An acceptor in a spherical valence band

The Luttinger parameters are γ₁ = 1 and γ₂ = γ₃ = 0.35. With spin-3/2 matrices J, in effective atomic units, H = 0.9375p² − 0.35(p·J)² − 1/r. Enclose E, the second level with total angular momentum F = 3/2 and even parity, in the 3D continuum.

Bounds are rounded outwards (lower ones down, upper ones up), and each ε up to which W ≥ 0 is proved is rounded down. Gaps and percentages come from the printed numbers.

The bands' inverse masses are 0.3 and 1.7. The kinetic energy is ½p·Gp for a 12×12 matrix G, whose symmetric choice has eigenvalues −0.4 (×4), 1.35 (×6) and 2.75 (×2). The momenta commute, so 0.7iε_abc J_c can be added to G_ab for free, which makes them 0.3 (×10) and 4.5 (×2).

The kinetic energy is at least 0.15p², and the sector's second Coulomb level has n = 2, so E ≥ −1/(2·0.3·2²) ≥ −0.4167.

To prove E ≥ ε, show that H − ε has at most one negative eigenvalue. For a share t of the kinetic energy, write H − ε = [t(p² + λ²)/2 − 1/r] + W. The bracket is diagonal in the Sturmians, which are Coulomb functions with the common exponent λ and ⟨1/r⟩ = 1. Its entries are tλn − 1, with n = radial nodes + ℓ + 1, so only the first few are negative. W is a sum of squares ‖Xψ‖². Projecting each Xψ on a few Sturmians can only lower it, and leaves a finite matrix (Bazley–Fox).

Take t = 0.29, λ = 1.4 and ε = −0.2843, so that W = ½p·(G − 0.29)p + 0.0001. Drop the last term, which is positive. Let c₁ to c₁₀ be ψ's coefficients on (nℓ) = 1s, 2s, 3s, 3d, 4s, 4d, 5s, 5d, 6s, 6d. The bracket is nonnegative on all others, and on these it gives
  −0.594c₁² − 0.188c₂² + 0.218c₃² + 0.218c₄² + 0.624c₅² + 0.624c₆² + 1.03c₇² + 1.03c₈² + 1.436c₉² + 1.436c₁₀².
Projected on n ≤ 5, the term in p·(G − t)p adds
  0.4828(c₁ + (31√2/68)c₂ − (3√3/34)c₃ + 1.668c₄ − (4/17)c₅ + 0.9078c₆ − (5√5/34)c₇ + 0.6065c₈ − (5√6/68)c₉ + 0.2971c₁₀)²
  + 0.6797(c₂ + (25√6/93)c₃ − 0.2053c₄ − (8√2/31)c₅ + 1.408c₆ − (5√10/31)c₇ + 0.9408c₈ − (5√3/31)c₉ + 0.4609c₁₀)²
  + 0.8016(c₃ − (7√10/71)c₄ + (3√3/10)c₅ − 0.2291c₆ − (√15/5)c₇ + (7√210/71)c₈ − (3√2/10)c₉ + 0.6999c₁₀)²
  + 0.04135(c₄ + 0.3841c₆ − 0.06464c₈ − 0.03167c₁₀)²
  + 0.7455(c₅ − (14√5/71)c₆ − (√6/3)c₉ + 1.347c₁₀)²
  + 0.04577(c₆ + 0.3999c₈ − 0.08245c₁₀)²
  + 0.04160(c₈ + (√6/4)c₁₀)²
  + 0.02425(c₁₀)².
The sum has the diagonal −0.111, 0.692, 1.33, 1.71, 1.70, 2.61, 1.74, 3.49, 2.15, 3.41. Eliminating c₁₀ down to c₁ gives the pivots 3.41, 1.74, 3.01, 1.24, 2.30, 0.962, 1.55, 0.462, 0.0076, −0.600. With only one negative pivot, E ≥ −0.2843.

Now every square is projected on n ≤ N + 1. The upper bound is Rayleigh–Ritz's on n ≤ N, with its own λ, and both are checked in interval arithmetic.
N | functions | λ | t | lower | upper | gap/binding | seconds, given λ
2 | 2 | 1.4 | 0.298 | −0.299 | −0.12 | 0.66 | 0.1
3 | 4 | 1.4 | 0.298 | −0.295 | −0.172 | 0.45 | 0.1
5 | 8 | 1.4 | 0.28 | −0.2793 | −0.2616 | 0.065 | 0.2
7 | 12 | 1.4 | 0.28 | −0.2745 | −0.2685 | 0.022 | 0.2
10 | 18 | 1.4 | 0.277 | −0.2724 | −0.27075 | 0.0061 | 0.2
14 | 26 | 1.4 | 0.27 | −0.27169 | −0.27102 | 0.0025 | 0.2
20 | 38 | 1.4 | 0.27 | −0.27134 | −0.271111 | 8.4e-4 | 0.2
28 | 54 | 1.4 | 0.27 | −0.271210 | −0.2711250 | 3.1e-4 | 0.2
40 | 78 | 1.4 | 0.27 | −0.271159 | −0.2711287 | 1.1e-4 | 0.3
56 | 110 | 1.4 | 0.27 | −0.271141 | −0.2711292 | 4.4e-5 | 0.5
80 | 158 | 1.4 | 0.27 | −0.2711332 | −0.2711293 | 1.4e-5 | 0.7
The binding energy obeys 0.2711293 ≤ −E ≤ 0.2711332, and relative gaps use its lower end. The earlier lower bounds fall short of the best upper one by 54% (heaviest mass) and 4.9% (the worked projection).

At N = 80 and λ = 1.4, a small t leaves more Sturmians with tλn < 1, and a large t makes W ≥ 0 fail sooner:
t | 1/(tλ) | W ≥ 0 is proved up to ε = | lower
0.03 | 23.8 | −0.0294 | −0.27124
0.07 | 10.2 | −0.0686 | −0.271162
0.1 | 7.14 | −0.0980 | −0.271151
0.27 | 2.65 | −0.2646 | −0.2711332
0.28 | 2.55 | −0.2744 | −0.27441

The best Ritz function's moments (uncertified) are ⟨1/r⟩ ≈ 0.542, ⟨r⟩ ≈ 2.79 and ⟨p²⟩ ≈ 1.62. The weights of ℓ = 0 and 2 are 0.8206 and 0.1794.

Other levels, bounded the same way:
sector | level | lower | upper | level − E ≥ | ≤
F = 3/2, odd | 1 | −0.38364 | −0.38360 | −0.11252 | −0.11246
F = 5/2, odd | 1 | −0.23028 | −0.23027 | 0.04084 | 0.04087
F = 5/2, even | 1 | −0.16760 | −0.16758 | 0.10352 | 0.10356
F = 3/2, even | 1 | −0.92852 | −0.92848 | −0.65740 | −0.65734

Varying a factor on γ₂ and γ₃:
factor | binding at least | at most
0.3 | 0.13295 | 0.13297
0.6 | 0.16029 | 0.16032
0.9 | 0.22726 | 0.22728
1 | 0.27112 | 0.27114